Two electrons in an oblate quantum dot

Two electrons in a trap with frequencies 1, 1 and 1.5 have the relative Hamiltonian H = p² + ¼[x² + y² + 2.25z²] + λ/r on ℝ³, in oscillator units, with λ = 4. E₁ ≤ E₂ ≤ … are its triplet levels that are even in z, with angular momentum 1 about that axis.

Bounds, including ρ, are rounded outwards (lower ones down, upper ones up). Gaps come from the printed numbers.

At λ = 0, the levels 1.5(i + ½) + (j + 1), with i even and j = 1, 3, …, begin with 2.75 at (0, 1), 4.75 at (0, 3), 5.75 at (2, 1), 6.75 at (0, 5) and 7.75 at (2, 3). The tangent 4/r ≥ 6/2.53 − 2r²/2.53³ takes 0.4940 off each squared trap frequency, leaving modes 1.3251 and 0.7113. So E₁ ≥ 4.456 from 2.3715 + 0.5 × 1.3251 + 2 × 0.7113 and E₂ ≥ 5.879 from 2.3715 + 0.5 × 1.3251 + 4 × 0.7113.

Trial functions are rᵏ Y(l, m = 1) exp(−0.3r²), with θ the angle from the z axis and |l| ≤ k ≤ D. H sends rᵏ to [l(l + 1) − k(k + 1)]rᵏ⁻² + λrᵏ⁻¹ + (1.2k + 1.8)rᵏ + (−0.11 + 0.3125 cos²θ)rᵏ⁺², and between l = 1, 3 and 5, cos²θ has diagonal 1/5, 7/15, 19/39 and couplings √(8/175) and √(40/693).

Levels rise with λ, and if Eₙ₊₁ ≥ ρ, a state with mean η < ρ and variance σ² proves Eₙ ≥ η − σ²/(ρ − η). So start from E₅ ≥ 7.75, and raise λ while the Ritz value of E₄ (D = 28) stays under that.
λ | Ritz values just below η | η − σ²/(ρ − η) | from here on
2.3 | 3.93, 5.79, 6.69 | 7.6961 − (1.2×10⁻¹⁷)/(7.75 − 7.6961) | E₄ ≥ 7.696

At λ = 4, take ρ = 7.696. On the lowest three Ritz vectors, each negative eigenvalue μ of H − ρ against (H − ρ)² gives one of Lehmann's lower bounds ρ + 1/μ, from E₃ down. E₁'s gap is relative to its Coulomb shift 1.97.
D | functions | E₃ | E₂ | E₁ | σ² for E₁ | gap | time
4 | 6 | [6.24, 7.52] | [5.39, 6.63] | [4.702, 4.721] | 0.024 | 0.96% | 7 ms
6 | 12 | [7.23, 7.37] | [6.472, 6.510] | [4.71518, 4.71559] | 0.0011 | 0.021% | 8 ms
8 | 20 | [7.3506, 7.3594] | [6.4996, 6.5018] | [4.715410, 4.715423] | 3.6×10⁻⁵ | 0.00066% | 10 ms
12 | 42 | [7.358871, 7.358883] | [6.5014012, 6.5014041] | [4.715418448, 4.715418456] | 2.1×10⁻⁸ | 4.1×10⁻⁷% | 20 ms
For E₁ alone, ρ = 5.879 would have served too. E₁'s trial state has weights 0.9598, 0.0392, 0.0010 in l = 1, 3, 5, and under 0.0001 in each other l.